What an optimal T2′ certificate looks like

Example 1: boron trichloride with the three bonds at B each 16° out of plane, in 6-31G

Boron trichloride (BCl₃, SMILES ClB(Cl)Cl, with its heavy atoms numbered from the left), with the three bonds at B each 16° out of plane. Its nuclei are fixed at these points, in Å:
Cl1 −0.828 −0.042 −1.435
B 0 0.433 0
Cl3 1.657 −0.042 0
Cl4 −0.828 −0.042 1.435
We keep 24 electrons in 32 delocalized RHF/6-31G orbitals, and freeze 32 core electrons. They are named by their main parts. Filled in Hartree–Fock: 1 = s(Cl1) + σ(Cl1–B) + σ(B–Cl3) + σ(B–Cl4) + s(Cl3) + s(Cl4), 2 = s(Cl1) + σ(Cl1–B) − σ(B–Cl4) − s(Cl4), 3 = s(Cl1) + σ(Cl1–B) − σ(B–Cl3) + σ(B–Cl4) − s(Cl3) + s(Cl4), 4 = s(Cl1) − σ(Cl1–B) − σ(B–Cl3) − σ(B–Cl4) + s(Cl3) + s(Cl4), 5 = s(Cl1) − p′(Cl1) − σ(Cl1–B) + σ(B–Cl4) + pz(Cl3) − s(Cl4) + p′(Cl4), 6 = s(Cl1) + p′(Cl1) − σ(Cl1–B) + σ(B–Cl3) − σ(B–Cl4) − s(Cl3) + s(Cl4) + p′(Cl4), 7 = p(Cl1) + p(Cl3) + p(Cl4), 8 = p(Cl1) − p′(Cl1) + σ(Cl1–B) − σ(B–Cl4) + pz(Cl3) − p(Cl4) + p′(Cl4), 9 = p(Cl1) + p′(Cl1) − σ(B–Cl3) + s(Cl3) − p(Cl3) + p(Cl4) + p′(Cl4), 10 = p(Cl1) − pz(Cl3) − p(Cl4), 11 = p(Cl1) − p′(Cl1) − p(Cl3) + p(Cl4) − p′(Cl4), 12 = p′(Cl1) + pz(Cl3) − p′(Cl4). Empty: 13 = py(B), 14 = σ*(Cl1–B) + py(B) − σ*(B–Cl3) − σ*(B–Cl4), 15 = σ*(Cl1–B) + σ*(B–Cl3) − σ*(B–Cl4), 16 = σ*(Cl1–B) + σ*(B–Cl4). Outer (empty, and beyond the valence shells): 17–20 = s, px, py, pz on Cl1; 21–24 = s, px, py, pz on B; 25–28 = s, px, py, pz on Cl3; 29–32 = s, px, py, pz on Cl4.

H is the Hamiltonian in these orbitals, defined by its integrals rounded to doubles, and E₀ is its lowest singlet energy, in this finite basis and not the continuum. Energies are in millihartree, measured from the Hartree–Fock energy, rounded to −1403.11551 hartree. Hartree–Fock means the solution that our iterations reach, which need not be the lowest. Bounds are proved, rounding errors included, and other numbers are only computed. The bounds are rounded outwards, and the windows between them come from the printed numbers. A solve can stop short of its optimum, usually by under 0.1 millihartree, so two solves of the same program can differ slightly.

A lower bound L comes from a semidefinite program that writes H − L as a sum of squares, plus terms that vanish at this electron number and spin. The P, Q and G conditions supply the squares O†O in which O is a sum of terms a_p a_q (P), of terms a†_p a†_q (Q), or of terms a†_p a_q and a constant (G). The T2′ condition supplies (C + u)†(C + u) + (C + v)(C + v)†, whose three-body parts cancel. Here C is a sum of cubic terms a†_p a_q a_r, and u and v are sums of single annihilators. We use the doublet part of T2′, in which C has spin ½ and is a sum of terms E_pq a_r, where E_pq = a†_p↑ a_q↑ + a†_p↓ a_q↓. The dual program minimizes the energy over one- and two-electron density matrices that give the vanishing terms a zero mean and no allowed square a negative one. No real state need have these relaxed density matrices. A square's mean is a quadratic form in its coefficients, so each condition says that this form's matrix has no negative eigenvalue. To write it, we normal-order the terms with respect to Hartree–Fock, and count distinct products of spin-orbital operators as orthonormal.

An upper bound comes from a trial state, for which we try two or more choices of orbitals and starting point, suggested by a rough solve with T2′, and keep the most promising. Apart from the bound, we compute the state's second-order perturbation correction, from a random sample of its terms if there are too many to sum. After the rough solve, each solve starts near the trial state's density matrices or from an earlier solution, so a relaxed value that hardly affects the lower bound can stay too close to the trial state's.

A selected-CI trial state of about 1 million determinants in localized orbitals gives E₀ ≤ −201.1, and second-order perturbation theory would lower its energy by 4.8. P, Q and G give E₀ ≥ −282.2, so the window between the bounds is 81.1 wide. Adding T2′ gives E₀ ≥ −208.7, a window of 7.6.

Where the energy is. The pair energy of two occupied orbitals is the mean of the terms of H that move an electron from each into the empty orbitals.
pair (a selection) | in the trial state | relaxed, with P, Q and G | relaxed, with T2′ too
4,4 | −4.3 | −6.2 | −4.5
4,5 | −6.0 | −8.4 | −6.3
4,7 | −5.6 | −8.0 | −6.0
5,7 | −5.3 | −7.1 | −5.7
7,7 | −4.0 | −6.0 | −4.2
9,11 | −3.9 | −5.9 | −4.2

Where the slack is. The certificate isn't unique, since a conserved quantity such as N̂ times an annihilator can be moved between C and u and v. We move all of those out of C, which makes its coefficients traceless. A block's weight is the sum of its squared coefficients, its rank counts its orthogonal squares that weigh over 1 millihartree, and its slack is the mean of its squares in the trial state. The slacks add up to the window, apart from rounding. A spin multiplet of squares counts once in the rank, and in full in the weight. With T2′, the ranks can depend on how many squares our solver starts with, and need not be what the optimum requires. With P, Q and G alone:
block | rank | weight | slack
singlet P | 183 | 6900 | 5.44
triplet P | 131 | 18000 | 7.83
singlet Q | 50 | 4500 | 7.26
triplet Q | 16 | 1000 | 1.96
singlet G | 249 | 30000 | 45.61
triplet G | 153 | 12000 | 12.98
With T2′:
block | rank | weight | slack
singlet P | 76 | 3400 | 0.10
triplet P | 46 | 2100 | 0.02
singlet Q | 18 | 1400 | 0.12
triplet Q | 0 | under 1 | 0.00
singlet G | 28 | 1900 | 0.96
triplet G | 24 | 530 | 0.01
T2′ | 32 | 35000 | 6.37

Dressed annihilators. The Hartree–Fock state is annihilated by a_s if s is empty and by a†_s if s is filled. So call a_s the leading term of s, in u if s is empty and in v if it is filled. Let Z be the Gram matrix of the T2′ squares' coefficients, shared equally between the two spins, and let W be its block on the leading terms. Column s of Z W⁻¹ defines a square τ_s with the coefficient 1 on the leading term of s and 0 on the other leading terms. Here W is nearly singular, so in forming the τ_s we don't count the leading term of 13. With no repulsion, W could be f − μ on the empty orbitals and μ − f on the filled ones, for the Fock matrix f and a Fermi level μ. The table compares them, for the valence orbitals and one outer orbital of each type. It then gives, in thousandths, the trial state's mean of the leading term's square alone (n_s or 1 − n_s, for one spin), its mean of τ_s, and the mean of τ_s at the relaxed density matrices of P, Q and G, where a negative value is a violation. We start the solver with each W_ss near |f_ss − μ|. We stop it once the bound has settled, so a W_ss that hardly affects the bound can still be well off its optimal value.
orbital (a selection) | f_ss | W_ss | leading term alone | τ_s | τ_s, relaxed
1 | −1228 | 837 | 4.6 | 0.16 | −3.9
2 | −1139 | 760 | 4.5 | 0.16 | −4.2
3 | −1139 | 759 | 4.5 | 0.15 | −4.2
4 | −718 | 385 | 11.6 | 0.54 | −7.9
5 | −623 | 294 | 11.6 | 0.50 | −7.1
6 | −623 | 294 | 11.6 | 0.51 | −7.1
7 | −580 | 266 | 15.7 | 0.66 | −7.9
8 | −505 | 184 | 9.6 | 0.57 | −5.0
9 | −505 | 184 | 9.6 | 0.57 | −5.0
10 | −478 | 158 | 9.1 | 0.60 | −2.9
11 | −478 | 158 | 9.1 | 0.59 | −2.9
12 | −462 | 133 | 7.1 | 0.36 | 1.0
13 | 37 | 23 | 22.8 | – | –
14 | 345 | 303 | 13.8 | 0.46 | −9.4
15 | 355 | 314 | 12.6 | 0.48 | −8.7
16 | 355 | 314 | 12.6 | 0.49 | −8.7
17 | 676 | 654 | 3.3 | 0.14 | −1.5
18 | 639 | 625 | 3.8 | 0.14 | −1.1
21 | 810 | 775 | 1.2 | 0.12 | −0.8
22 | 571 | 550 | 1.9 | 0.16 | −1.4

Off the diagonal:
orbitals (a selection) | f_st | W_st
16,24 (empty) | −120 | −81
21,23 (empty) | −109 | −110
17,21 (empty) | −109 | −110
15,26 (empty) | −107 | −87

Double excitations. If the state has the amplitude t on the excitation i↑ j↓ → a↑ b↓, then to first order τ_a needs the term −t E_bj a_i and τ_i the term t E_jb a_a, in order to vanish on it. First-order perturbation theory with the diagonal of f gives t = −(ai|bj)/Δ, where Δ = f_aa + f_bb − f_ii − f_jj. The trial state's counterpart is ⟨a†_a↑ a†_b↓ a_j↓ a_i↑⟩.
i,j → a,b (a selection) | (ai|bj) | Δ | first-order t | trial state | coefficient in τ_a | in τ_i
1,1 → 14,14 | 36 | 3146 | −0.011 | −0.013 | 0.010 | −0.014
1,4 → 14,14 | −26 | 2636 | 0.010 | 0.013 | −0.012 | 0.012
4,4 → 13,13 | 30 | 1510 | −0.020 | −0.022 | – | −0.027
4,4 → 14,14 | 55 | 2126 | −0.026 | −0.030 | 0.031 | −0.033
4,4 → 15,15 | 25 | 2146 | −0.012 | −0.013 | 0.015 | −0.016
4,5 → 14,16 | 42 | 2041 | −0.021 | −0.022 | 0.023 | −0.024
4,7 → 13,13 | −25 | 1372 | 0.018 | 0.023 | – | 0.025
5,5 → 16,16 | 57 | 1956 | −0.029 | −0.033 | 0.035 | −0.037
6,5 → 15,16 | 40 | 1956 | −0.020 | −0.021 | 0.023 | −0.024
7,4 → 13,14 | 31 | 1680 | −0.018 | −0.019 | – | −0.023
7,5 → 13,16 | 40 | 1595 | −0.025 | −0.027 | – | −0.032
7,7 → 13,13 | 53 | 1234 | −0.043 | −0.052 | – | −0.056
8,8 → 13,13 | 17 | 1084 | −0.016 | −0.016 | – | −0.020
9,9 → 13,13 | 17 | 1084 | −0.016 | −0.015 | – | −0.020
10,10 → 13,13 | 14 | 1030 | −0.014 | −0.013 | – | −0.015
11,11 → 27,27 | 26 | 2222 | −0.012 | −0.014 | 0.014 | −0.007
12,12 → 28,28 | 25 | 2214 | −0.011 | −0.013 | 0.013 | −0.008

Other terms. These are the largest coefficients of E_pq a_r in some of the τ_s. Before each we give the integral (sr|pq), to which its product with a†_s contributes.

τ_4:
p,q,r | (sr|pq) | coefficient
13,13,13 | −50 | 0.07
23,21,13 | −35 | 0.06
21,23,13 | −35 | 0.05
26,26,6 | −84 | 0.05
14,14,14 | 83 | −0.05
28,28,6 | −73 | 0.04
23,23,14 | 68 | −0.04
30,30,5 | −68 | 0.04

τ_12:
p,q,r | (sr|pq) | coefficient
28,28,8 | 81 | −0.07
30,30,9 | −70 | 0.06
18,18,9 | 70 | −0.06
28,28,10 | −51 | 0.05
26,26,8 | 70 | −0.05
28,28,5 | 59 | −0.05
30,30,11 | 45 | −0.05
18,18,11 | −45 | 0.05

How the squares rebuild H. The term a†_s↑ a†_p↓ a_q↓ a_r↑ has the coefficient (sr|pq) in H. The T2′ squares supply it through products of a cubic term with a single operator from u or v, which can carry any of the four indices, and through products of two cubic terms. Up to rounding, the parts in each row add up to the integral.
integral (a selection) | value | single s | single r | single p | single q | two cubic terms | P | Q and G
(1,2|1,2) | 114 | 12 | 9 | 12 | 9 | 29 | 0 | 42
(1,2|3,2) | 80 | 9 | 7 | 9 | 8 | 20 | 0 | 27
(1,3|14,15) | 70 | 12 | 10 | 10 | 11 | 25 | 0 | 3
(4,6|14,15) | 53 | 10 | 9 | 7 | 6 | 18 | 0 | 2
(4,14|4,14) | 55 | 13 | 9 | 13 | 9 | 4 | 2 | 6
(7,13|7,13) | 53 | 16 | 2 | 16 | 2 | 10 | 3 | 5
(13,23|13,23) | 63 | 0 | 18 | 0 | 18 | 6 | 16 | 4
(21,23|21,23) | 78 | 3 | 0 | 3 | 0 | 12 | 60 | 1

Example 2: ZnCl₃⁻ (singlet), in 6-31G

The definitions and methods carry over from above, with every symbol now referring to this example.

ZnCl₃⁻, trigonal planar at the metal. Its nuclei are fixed at these points, in Å:
Zn 0 0 0
Cl2 0 0 2.19
Cl3 1.897 0 −1.095
Cl4 −1.897 0 −1.095
We keep 34 electrons in 42 localized RHF/6-31G orbitals, and freeze 48 core electrons. Filled in Hartree–Fock: 1 = dxy(Zn), 2 = dyz(Zn), 3 = d(Zn), 4 = dxz(Zn), 5 = d′(Zn), 6 = σ(Zn–Cl2), 7 = σ(Zn–Cl3), 8 = σ(Zn–Cl4), 9 = sp(Cl2), 10 = py(Cl2), 11 = px(Cl2), 12 = sp(Cl3), 13 = py(Cl3), 14 = p(Cl3), 15 = sp(Cl4), 16 = py(Cl4), 17 = p(Cl4). Empty: 18 = py(Zn), 19 = s(Zn), 20 = px(Zn), 21 = pz(Zn). Outer (empty, and beyond the valence shells): 22–30 = s, px, py, pz, dxy, dyz, dz², dxz, dx²−y² on Zn; 31–34 = s, px, py, pz on Cl2; 35–38 = s, px, py, pz on Cl3; 39–42 = s, px, py, pz on Cl4.

Energies are in millihartree, measured from the Hartree–Fock energy, rounded to −3156.17742 hartree.

A selected-CI trial state of about 2 million determinants in localized orbitals gives E₀ ≤ −321.4, and second-order perturbation theory would lower its energy by 7.4. P, Q and G give E₀ ≥ −407.2, so the window between the bounds is 85.8 wide. Adding T2′ gives E₀ ≥ −330.0, a window of 8.6.

Where the energy is.
pair (a selection) | in the trial state | relaxed, with P, Q and G | relaxed, with T2′ too
1,2: dxy(Zn), dyz(Zn) | −12.1 | −12.7 | −12.3
1,3: dxy(Zn), d(Zn) | −11.9 | −12.5 | −12.1
1,4: dxy(Zn), dxz(Zn) | −12.2 | −13.1 | −12.4
1,5: dxy(Zn), d′(Zn) | −15.2 | −18.1 | −15.5
2,3: dyz(Zn), d(Zn) | −12.5 | −13.8 | −12.8
2,4: dyz(Zn), dxz(Zn) | −12.2 | −13.1 | −12.4
2,5: dyz(Zn), d′(Zn) | −14.5 | −16.9 | −14.9
3,4: d(Zn), dxz(Zn) | −15.5 | −19.2 | −15.9
3,5: d(Zn), d′(Zn) | −11.2 | −11.1 | −11.5
4,5: dxz(Zn), d′(Zn) | −11.2 | −11.1 | −11.5

Where the slack is. With P, Q and G alone:
block | rank | weight | slack
singlet P | 266 | 7900 | 6.11
triplet P | 181 | 35000 | 10.19
singlet Q | 90 | 5800 | 6.55
triplet Q | 32 | 2800 | 1.73
singlet G | 396 | 52000 | 48.93
triplet G | 260 | 19000 | 12.23
With T2′:
block | rank | weight | slack
singlet P | 100 | 4100 | 0.10
triplet P | 63 | 3200 | 0.02
singlet Q | 19 | 670 | 0.05
triplet Q | 0 | 1.7 | 0.00
singlet G | 45 | 3100 | 1.16
triplet G | 42 | 1800 | 0.01
T2′ | 42 | 60000 | 7.20

Dressed annihilators. Here W is nearly singular, so in forming the τ_s we don't count the leading term of 19.
orbital (a selection) | f_ss | W_ss | leading term alone | τ_s | τ_s, relaxed
1 dxy(Zn) | −669 | 374 | 4.8 | 0.20 | −1.7
2 dyz(Zn) | −669 | 374 | 4.8 | 0.20 | −1.7
3 d(Zn) | −665 | 379 | 4.9 | 0.25 | −1.7
4 dxz(Zn) | −665 | 379 | 4.9 | 0.25 | −1.7
5 d′(Zn) | −664 | 389 | 5.6 | 0.29 | −2.8
6 σ(Zn–Cl2) | −630 | 556 | 7.6 | 0.35 | −4.4
7 σ(Zn–Cl3) | −630 | 555 | 7.6 | 0.38 | −4.4
8 σ(Zn–Cl4) | −630 | 555 | 7.6 | 0.38 | −4.4
9 sp(Cl2) | −580 | 533 | 5.9 | 0.30 | −4.1
10 py(Cl2) | −285 | 246 | 7.4 | 0.28 | −2.0
11 px(Cl2) | −282 | 239 | 6.9 | 0.26 | −1.4
12 sp(Cl3) | −580 | 533 | 5.8 | 0.32 | −4.1
13 py(Cl3) | −285 | 246 | 7.3 | 0.29 | −2.0
14 p(Cl3) | −282 | 239 | 6.8 | 0.29 | −1.4
15 sp(Cl4) | −580 | 533 | 5.8 | 0.32 | −4.1
16 py(Cl4) | −285 | 246 | 7.3 | 0.29 | −2.0
17 p(Cl4) | −282 | 239 | 6.8 | 0.29 | −1.4
18 py(Zn) | 287 | 46 | 6.8 | 0.54 | −6.0
19 s(Zn) | 314 | 49 | 13.0 | – | –
20 px(Zn) | 454 | 192 | 6.4 | 0.36 | −5.0
21 pz(Zn) | 454 | 192 | 6.4 | 0.35 | −4.9
22 outer s(Zn) | 362 | 133 | 1.0 | 0.46 | −3.7
23 outer px(Zn) | 480 | 235 | 1.5 | 0.20 | −1.7
26 outer dxy(Zn) | 2584 | 2131 | 4.5 | 0.07 | −1.1
31 outer s(Cl2) | 969 | 689 | 2.9 | 0.10 | −1.3
32 outer px(Cl2) | 886 | 608 | 4.8 | 0.10 | −1.0

Off the diagonal:
orbitals (a selection) | f_st | W_st
7,12 (occupied) | −278 | 246
3,6 (occupied) | −49 | 44
4,8 (occupied) | −41 | 37
5,7 (occupied) | −25 | 19
28,31 (empty) | −169 | −156
21,25 (empty) | −137 | −102
30,39 (empty) | −122 | −113
29,39 (empty) | −119 | −108

Double excitations.
i,j → a,b (a selection) | (ai|bj) | Δ | first-order t | trial state | coefficient in τ_a | in τ_i
1,2 → 26,27: dxy(Zn), dyz(Zn) → outer dxy(Zn), outer dyz(Zn) | 157 | 6506 | −0.024 | −0.021 | 0.023 | −0.022
1,4 → 26,29: dxy(Zn), dxz(Zn) → outer dxy(Zn), outer dxz(Zn) | 157 | 6565 | −0.024 | −0.021 | 0.022 | −0.022
1,5 → 26,30: dxy(Zn), d′(Zn) → outer dxy(Zn), outer dx²−y²(Zn) | 154 | 6549 | −0.024 | −0.022 | 0.023 | −0.022
2,2 → 27,27: dyz(Zn), dyz(Zn) → outer dyz(Zn), outer dyz(Zn) | 194 | 6506 | −0.030 | −0.029 | 0.030 | −0.029
2,3 → 27,28: dyz(Zn), d(Zn) → outer dyz(Zn), outer dz²(Zn) | 147 | 6560 | −0.022 | −0.020 | 0.021 | −0.021
2,5 → 27,30: dyz(Zn), d′(Zn) → outer dyz(Zn), outer dx²−y²(Zn) | 146 | 6549 | −0.022 | −0.020 | 0.021 | −0.021
3,3 → 28,28: d(Zn), d(Zn) → outer dz²(Zn), outer dz²(Zn) | 162 | 6614 | −0.024 | −0.024 | 0.024 | −0.025
4,4 → 29,29: dxz(Zn), dxz(Zn) → outer dxz(Zn), outer dxz(Zn) | 192 | 6624 | −0.029 | −0.028 | 0.029 | −0.029
5,5 → 30,30: d′(Zn), d′(Zn) → outer dx²−y²(Zn), outer dx²−y²(Zn) | 162 | 6592 | −0.025 | −0.024 | 0.024 | −0.025
8,8 → 19,19: σ(Zn–Cl4), σ(Zn–Cl4) → s(Zn), s(Zn) | 34 | 1888 | −0.018 | −0.025 | – | −0.027
9,9 → 34,34: sp(Cl2), sp(Cl2) → outer pz(Cl2), outer pz(Cl2) | 47 | 2872 | −0.016 | −0.022 | 0.023 | −0.016
11,10 → 32,33: px(Cl2), py(Cl2) → outer px(Cl2), outer py(Cl2) | 51 | 2302 | −0.022 | −0.024 | 0.026 | −0.020
11,11 → 32,32: px(Cl2), px(Cl2) → outer px(Cl2), outer px(Cl2) | 69 | 2336 | −0.030 | −0.035 | 0.036 | −0.027
14,14 → 38,38: p(Cl3), p(Cl3) → outer pz(Cl3), outer pz(Cl3) | 54 | 2320 | −0.023 | −0.027 | 0.028 | −0.021
16,16 → 41,41: py(Cl4), py(Cl4) → outer py(Cl4), outer py(Cl4) | 70 | 2268 | −0.031 | −0.036 | 0.037 | −0.027
16,17 → 41,42: py(Cl4), p(Cl4) → outer py(Cl4), outer pz(Cl4) | −44 | 2294 | 0.019 | 0.021 | −0.022 | 0.017

Other terms.

τ_7, led by σ(Zn–Cl3):
p,q,r | (sr|pq) | coefficient
7,7,7: σ(Zn–Cl3), σ(Zn–Cl3), σ(Zn–Cl3) | 610 | −0.12
14,14,7: p(Cl3), p(Cl3), σ(Zn–Cl3) | 467 | −0.10
13,13,7: py(Cl3), py(Cl3), σ(Zn–Cl3) | 465 | −0.10
12,12,19: sp(Cl3), sp(Cl3), s(Zn) | −63 | 0.10
14,14,19: p(Cl3), p(Cl3), s(Zn) | −65 | 0.09
13,13,19: py(Cl3), py(Cl3), s(Zn) | −64 | 0.09
12,12,12: sp(Cl3), sp(Cl3), sp(Cl3) | 17 | 0.09
38,38,7: outer pz(Cl3), outer pz(Cl3), σ(Zn–Cl3) | 366 | −0.09

τ_10, led by py(Cl2):
p,q,r | (sr|pq) | coefficient
33,33,10: outer py(Cl2), outer py(Cl2), py(Cl2) | 403 | −0.14
10,10,10: py(Cl2), py(Cl2), py(Cl2) | 502 | −0.13
9,9,10: sp(Cl2), sp(Cl2), py(Cl2) | 482 | −0.12
32,32,10: outer px(Cl2), outer px(Cl2), py(Cl2) | 367 | −0.11
11,11,10: px(Cl2), px(Cl2), py(Cl2) | 450 | −0.11
9,9,18: sp(Cl2), sp(Cl2), py(Zn) | −63 | 0.10
34,34,10: outer pz(Cl2), outer pz(Cl2), py(Cl2) | 359 | −0.09
31,31,10: outer s(Cl2), outer s(Cl2), py(Cl2) | 359 | −0.09

τ_11, led by px(Cl2):
p,q,r | (sr|pq) | coefficient
32,32,11: outer px(Cl2), outer px(Cl2), px(Cl2) | 405 | −0.15
11,11,11: px(Cl2), px(Cl2), px(Cl2) | 508 | −0.13
9,9,11: sp(Cl2), sp(Cl2), px(Cl2) | 485 | −0.11
33,33,11: outer py(Cl2), outer py(Cl2), px(Cl2) | 369 | −0.10
10,10,11: py(Cl2), py(Cl2), px(Cl2) | 450 | −0.10
34,34,11: outer pz(Cl2), outer pz(Cl2), px(Cl2) | 361 | −0.08
31,31,11: outer s(Cl2), outer s(Cl2), px(Cl2) | 360 | −0.08
6,6,11: σ(Zn–Cl2), σ(Zn–Cl2), px(Cl2) | 467 | −0.08

τ_17, led by p(Cl4):
p,q,r | (sr|pq) | coefficient
17,17,17: p(Cl4), p(Cl4), p(Cl4) | 508 | −0.13
42,42,17: outer pz(Cl4), outer pz(Cl4), p(Cl4) | 394 | −0.13
15,15,17: sp(Cl4), sp(Cl4), p(Cl4) | 485 | −0.11
40,40,17: outer px(Cl4), outer px(Cl4), p(Cl4) | 372 | −0.10
41,41,17: outer py(Cl4), outer py(Cl4), p(Cl4) | 369 | −0.10
16,16,17: py(Cl4), py(Cl4), p(Cl4) | 450 | −0.09
39,39,17: outer s(Cl4), outer s(Cl4), p(Cl4) | 360 | −0.08
8,8,17: σ(Zn–Cl4), σ(Zn–Cl4), p(Cl4) | 467 | −0.08

How the squares rebuild H.
integral (a selection) | value | single s | single r | single p | single q | two cubic terms | P | Q and G
(2,27|2,27) | 194 | 11 | 64 | 11 | 64 | 7 | 1 | 35
(4,29|4,29) | 192 | 11 | 63 | 11 | 63 | 7 | 1 | 35
(6,10|6,33) | −23 | −6 | −1 | −5 | −9 | 0 | 0 | −2
(6,11|6,32) | −24 | −6 | −1 | −5 | −11 | 0 | 0 | −2
(6,11|31,32) | 39 | 15 | 6 | 4 | 8 | 5 | 0 | 0
(9,11|31,32) | 48 | 22 | 8 | 4 | 11 | 3 | 0 | 0
(11,32|19,34) | 18 | 3 | 7 | 0 | 6 | 0 | 0 | 3
(11,32|20,32) | −18 | −5 | −7 | 0 | −5 | 0 | 0 | 0
(12,14|12,14) | 74 | 15 | 6 | 15 | 6 | −3 | 0 | 34
(15,16|15,16) | 73 | 16 | 5 | 16 | 5 | −3 | 0 | 34
(18,19|18,19) | 49 | 5 | 3 | 5 | 3 | 7 | 25 | 0
(19,21|19,21) | 48 | 2 | 10 | 2 | 10 | 14 | 9 | 1